⁶⁸Ni in the p3/2–f5/2–p1/2–g9/2 shell model with a surface delta force

⁶⁸Ni is modelled as twelve neutrons outside an inert ⁵⁶Ni core, in the finite basis of the orbits 1p3/2, 0f5/2, 1p1/2 and 0g9/2 at ε = 0, 0.8, 1.1 and 3.5 MeV. They interact only through the surface delta force −4πA δ(Ω₁₂), with all radial integrals set to 1 and A = 0.4 MeV. Bound the ground-state energy E, the lowest of 47,722 levels.

After allowing for any numerical error, bounds are rounded outwards (lower ones down, upper ones up). Gaps come from the printed numbers, and each set of other percentages is rounded to sum to 100%, counting any unlisted rest.

Some diagonal elements of the interaction V, in MeV:
f5/2–f5/2, J = 0, 2, 4: −1.20, −0.27, −0.11
f5/2–p1/2, J = 2, 3: −0.48, 0
f5/2–g9/2, J = 2…7: 0, −0.10, 0, −0.22, 0, −0.59
p1/2–p1/2, J = 0: −0.40
p1/2–g9/2, J = 4, 5: 0, −0.36
g9/2–g9/2, J = 0, 2, 4, 6, 8: −2.00, −0.48, −0.25, −0.15, −0.08
Between J = 0 pairs in p3/2, f5/2, p1/2, g9/2, V ≈ [−0.80, −0.98, −0.57, −1.26; −0.98, −1.20, −0.69, −1.55; −0.57, −0.69, −0.40, −0.89; −1.26, −1.55, −0.89, −2.00].

Average over all determinants of (p3/2)⁴ (f5/2)⁶ (p1/2)². Pair counts times means of the unrounded V are 6·(−0.267) for p3/2–p3/2, 24·(−0.200) for p3/2–f5/2, 8·(−0.200) for p3/2–p1/2, 15·(−0.240) for f5/2–f5/2, 12·(−0.200) for f5/2–p1/2 and 1·(−0.400) for p1/2–p1/2. With Σε = 7, this centroid, which E can't exceed, is about −7.40.

H is the sum over 66 pairs of V + (ε₁ + ε₂)/11, whose lowest eigenvalues are at least −4.070 (J = 0⁺), −1.627 (J = 2⁺), −0.628 (J = 4⁺) and −0.540 (J = 3⁻). So E ≥ 66·(−4.070) ≥ −268.62. By Yang's bound one pair state holds at most 12·12/(2·22) = 36/11 pairs, so filling the multiplets gives E ≥ (36/11)·(−4.070) + (180/11)·(−1.627) + (324/11)·(−0.628) + (186/11)·(−0.540) ≥ −67.58.

Minimizing ⟨H⟩ over two-body density matrices that obey necessary conditions gives a lower bound. Coupled to good angular momentum, the matrix has 65 entries. D, Q and G require ⟨O†O⟩ ≥ 0 for O = aa, a†a† and a†a, and T1 and T2 require ⟨O†O + OO†⟩ ≥ 0 for a†a†a† and a†a†a, in blocks labelled by the rank and parity of O. Where a row's optimum clearly violates a block not yet imposed, one is named.
conditions | blocks, largest size | E ≥ | gap | violated eigenvalue | time
D | 13, 6 | −268.58 | 11158% | G(1⁺): −6.4 | 30 ms
DQ | 26, 6 | −180.46 | 7359% | G(1⁺): −4.0 | 50 ms
DG | 29, 9 | −10.54 | 35% | Q(0⁺): −0.095 | 70 ms
DQG | 42, 9 | −10.40 | 29% | T2(11/2⁺): −0.058 | 80 ms
+T1 | 63, 16 | −10.28 | 24% | T2(11/2⁺): −0.030 | 0.2 s
+T2 | 88, 50 | −9.84 | 5.2% | – | 1 s
From above, Hartree–Fock (60 ms) gives −7.39, seniority 0 (23 states, 10 ms) gives −9.50 and diagonalization in the better parity sector (23,884 states, 1 s) gives −9.72. So −9.84 ≤ E ≤ −9.72 MeV, with the lower bound from the +T2 row, whose own certificate isn't printed. Gaps to that upper bound are shares of 2.32 MeV, the trial state's gain below the centroid.

In the trial state, the DQG certificate's squares make up its gap of 0.68 MeV (Q 53%, G 45%, D 2%). Of its 16 G blocks, these matter most. Listed, from unrounded values, are the lowest eigenvalue at the DQ optimum, the MeV lost if the block is dropped, its squares' value in the trial state, and the main transitions in its leading square.
block | eigenvalue | loss | value | transitions
(1⁺) | −4.00 | 2.4 | 0.02 | 33% g9/2→g9/2, 24% f5/2→p3/2, 17% p3/2→p3/2
(3⁺) | −4.00 | 0.66 | 0.05 | 22% f5/2→f5/2, 21% p1/2→f5/2, 19% g9/2→g9/2
(2⁻) | −3.69 | 0.30 | 0.03 | 90% g9/2→f5/2, 10% f5/2→g9/2
(3⁻) | −3.69 | 0.29 | 0.06 | 62% g9/2→p3/2, 30% g9/2→f5/2, 5% p3/2→g9/2
(5⁻) | −3.74 | 0.21 | 0.04 | 41% g9/2→f5/2, 37% g9/2→p1/2, 12% g9/2→p3/2
(4⁻) | −3.74 | 0.11 | 0.05 | 36% g9/2→p3/2, 35% g9/2→p1/2, 20% g9/2→f5/2
(2⁺) | −3.45 | 0.086 | 0.01 | 35% f5/2→p3/2, 21% p1/2→p3/2, 20% p3/2→f5/2

The orbits' occupations (uncertified), and the number of pairs in the fullest J = 0 state, with I the total spin:
optimum | p3/2 | f5/2 | p1/2 | g9/2 | pairs | ⟨I²⟩
DQ | 2.43 | 3.45 | 1.12 | 5.00 | 45.08 | −1221.0
DQG | 3.68 | 5.30 | 1.72 | 1.30 | 1.78 | 0.04
+T1 | 3.69 | 5.29 | 1.72 | 1.30 | 1.90 | 0.1
+T2 | 3.72 | 5.31 | 1.74 | 1.23 | 1.79 | 0.5
Hartree–Fock | 4.00 | 6.00 | 2.00 | 0 | 1.00 | 0
seniority 0 | 3.69 | 5.22 | 1.68 | 1.42 | 1.98 | 0
diagonalization | 3.72 | 5.33 | 1.73 | 1.22 | 1.80 | 0

The lowest level of each of these spins, with the same H, has these two lower bounds and upper bound:
I | DQG | +T2 | E ≤
0 | −10.40 | −9.79 | −9.72
2 | −10.31 | −9.73 | −6.18
4 | −10.05 | −9.36 | −6.03
6 | −9.57 | −8.68 | −5.87
8 | −8.86 | −7.64 | −4.86
10 | −7.93 | −6.27 | −3.35
These figures can't order I = 2 against I = 0. Above the I = 0 level, I = 4 lies at 0.36 to 3.76, I = 6 lies at 1.04 to 3.92 and I = 8 lies at 2.08 to 4.93 MeV, and I = 10 lies above it too.